Testing seven moments of four fermion modes

The c are fermion operators, and n = c†c. Does any state have these means?
  (a) ⟨n₁⟩ = 0.6, ⟨n₂⟩ = 0.45, ⟨n₃⟩ = 0.25, ⟨n₁n₂⟩ = 0.35, ⟨n₂n₄⟩ = 0.25, ⟨n₃c†₁c₂⟩ = −0.2, ⟨n₃c†₂c₄⟩ = −0.2
  (b) ⟨n₁⟩ = 0.6, ⟨n₂⟩ = 0.5, ⟨n₃⟩ = 0.9, ⟨n₁n₂⟩ = 0.4, ⟨n₂n₄⟩ = 0.2, ⟨n₃c†₁c₂⟩ = 0.4, ⟨n₃c†₂c₄⟩ = −0.3
  (c) ⟨n₁⟩ = 0.65, ⟨n₂⟩ = 0.45, ⟨n₃⟩ = 0.1, ⟨n₁n₂⟩ = 0.35, ⟨n₂n₄⟩ = 0, ⟨n₃c†₁c₂⟩ = 0.1, ⟨n₃c†₂c₄⟩ = −0.2
  (d) ⟨n₁⟩ = 0.58, ⟨n₂⟩ = 0.7, ⟨n₃⟩ = 0.56, ⟨n₁n₂⟩ = 0.24, ⟨n₂n₄⟩ = 0.06, ⟨n₃c†₁c₂⟩ = −0.4, ⟨n₃c†₂c₄⟩ = 0.3

(a) For A = x₁·c†₂c₁ + x₂·n₃ + x₃·c†₄c₂ with real x, every state has ⟨A†A⟩ = xᵀMx ≥ 0 (the G condition). Here Mᵢⱼ is the real part of ⟨Oᵢ†Oⱼ⟩, for the operators O in A. The given means are real, so the adjoint of each operator has the same mean:
  M₁₁ = ⟨n₁⟩ − ⟨n₁n₂⟩; M₁₂ = ⟨n₃c†₁c₂⟩; M₁₃ = 0
  M₂₂ = ⟨n₃⟩; M₂₃ = ⟨n₃c†₂c₄⟩
  M₃₃ = ⟨n₂⟩ − ⟨n₂n₄⟩
With the given numbers, M = [[0.25, −0.2, 0], [−0.2, 0.25, −0.2], [0, −0.2, 0.2]]. No principal 2 × 2 minor is negative. Completing squares,
  20xᵀMx = 4(−x₂ + x₃)² + (−4x₁ + x₂)² − 11x₁².

The squared forms are independent, so a negative coefficient makes xᵀMx negative for some x, and no state has these means. For example, A = n₃ + c†₂c₁ + c†₄c₂ demands ⟨n₁⟩ + ⟨n₂⟩ + ⟨n₃⟩ − ⟨n₁n₂⟩ − ⟨n₂n₄⟩ + 2⟨n₃c†₁c₂⟩ + 2⟨n₃c†₂c₄⟩ ≥ 0, but 0.6 + 0.45 + 0.25 − 0.35 − 0.25 + 2·(−0.2) + 2·(−0.2) = −0.1.

(b) With the given numbers, M = [[0.2, 0.4, 0], [0.4, 0.9, −0.3], [0, −0.3, 0.3]]. Completing squares,
  10xᵀMx = 2(x₁ + 2x₂)² + (x₂ − 3x₃)² − 6x₃².

No state has these means: A = −n₃ + 2c†₂c₁ − c†₄c₂ demands 4⟨n₁⟩ + ⟨n₂⟩ + ⟨n₃⟩ − 4⟨n₁n₂⟩ − ⟨n₂n₄⟩ − 4⟨n₃c†₁c₂⟩ + 2⟨n₃c†₂c₄⟩ ≥ 0, but 4·0.6 + 0.5 + 0.9 − 4·0.4 − 0.2 − 4·0.4 + 2·(−0.3) = −0.2.

(c) With the given numbers, M = [[0.3, 0.1, 0], [0.1, 0.1, −0.2], [0, −0.2, 0.45]]. Completing squares,
  20xᵀMx = (2/3)(3x₁ + x₂)² + (4/3)(x₂ − 3x₃)² − 3x₃².

No state has these means: A = −2n₃ + c†₂c₁ − c†₄c₂ demands ⟨n₁⟩ + ⟨n₂⟩ + 4⟨n₃⟩ − ⟨n₁n₂⟩ − ⟨n₂n₄⟩ − 4⟨n₃c†₁c₂⟩ + 4⟨n₃c†₂c₄⟩ ≥ 0, but 0.65 + 0.45 + 4·0.1 − 0.35 − 4·0.1 + 4·(−0.2) = −0.05.

(d) With the given numbers, M = [[0.34, −0.4, 0], [−0.4, 0.56, 0.3], [0, 0.3, 0.64]]. Completing squares,
  50xᵀMx = (1/17)(17x₁ − 20x₂)² + (1/32)(15x₂ + 32x₃)² − (1393/544)x₂².

No state has these means: A = 2n₃ + 2c†₂c₁ − c†₄c₂ demands 4⟨n₁⟩ + ⟨n₂⟩ + 4⟨n₃⟩ − 4⟨n₁n₂⟩ − ⟨n₂n₄⟩ + 8⟨n₃c†₁c₂⟩ − 4⟨n₃c†₂c₄⟩ ≥ 0, but 4·0.58 + 0.7 + 4·0.56 − 4·0.24 − 0.06 + 8·(−0.4) − 4·0.3 = −0.16.